Exact dimer ground states of the spin-3/2 diamond chain

Each cell n ∈ ℤ has spins aₙ, bₙ and cₙ of length 3/2 (ħ = 1), in that order. With Tₙ = aₙ + bₙ,

H = D + λV, D = Σₙ 0.5 Tₙ², V = Σₙ [cₙ·Tₙ₊₁ + cₙ·Tₙ].

Singlets on these dimers have energy 0. Bracket the range −λ₋ ≤ λ ≤ λ₊ in which no state is lower.

If C is a spin, or a sum of spins, outside a dimer of total spin T, and has length at most ℓ, then −r T²/2 ≤ C·T ≤ ℓ T²/2, with r = 1 for ℓ = ½ and ℓ + 1 otherwise, the triplet being the worst case. H ≥ 0 as long as each dimer's term in D pays for its terms in λV.

For λ > 0, the terms of V, grouped by dimer, obey (cₙ₋₁ + cₙ)·Tₙ ≥ −4 Tₙ²/2, so λ₊ ≥ 1/4.

Any state with ⟨λV⟩ < 0 wins once |λ| > ⟨D⟩/|⟨V⟩|. Trial states that gained little or nothing are left out. As a product state that repeats every two cells, couple a₁ with b₁ to a singlet, so that ⟨a₁·b₁⟩ = −15/4; likewise c₁ with a₂; likewise b₂ with c₂. Per cell this has ⟨D⟩ = 15/8 and ⟨V⟩ = −15/4, so λ₊ ≤ 1/2. The best state of a finite run, with singlets and unpolarized lone spins elsewhere, gives λ₊ ≤ 2/5 on a₁b₁c₁ (total spin ½) and 1/4 on c₁…c₂ (2). So λ₊ = 1/4 exactly. The upper bound comes from the finite run c₁…c₂, by a separate certificate that is not printed.

For λ < 0, the terms of −V, grouped by dimer, obey −(cₙ₋₁ + cₙ)·Tₙ ≥ −3 Tₙ²/2, so λ₋ ≥ 1/3.

As a product state that repeats every cell, point a₁, b₁, c₁ up. Per cell this has ⟨D⟩ = 6 and ⟨V⟩ = 9, so λ₋ ≤ 2/3. Finite runs give λ₋ ≤ 1/3 on c₁…c₂ (total spin 4). So λ₋ = 1/3 exactly. The upper bound comes from the finite run c₁…c₂, by a separate certificate that is not printed.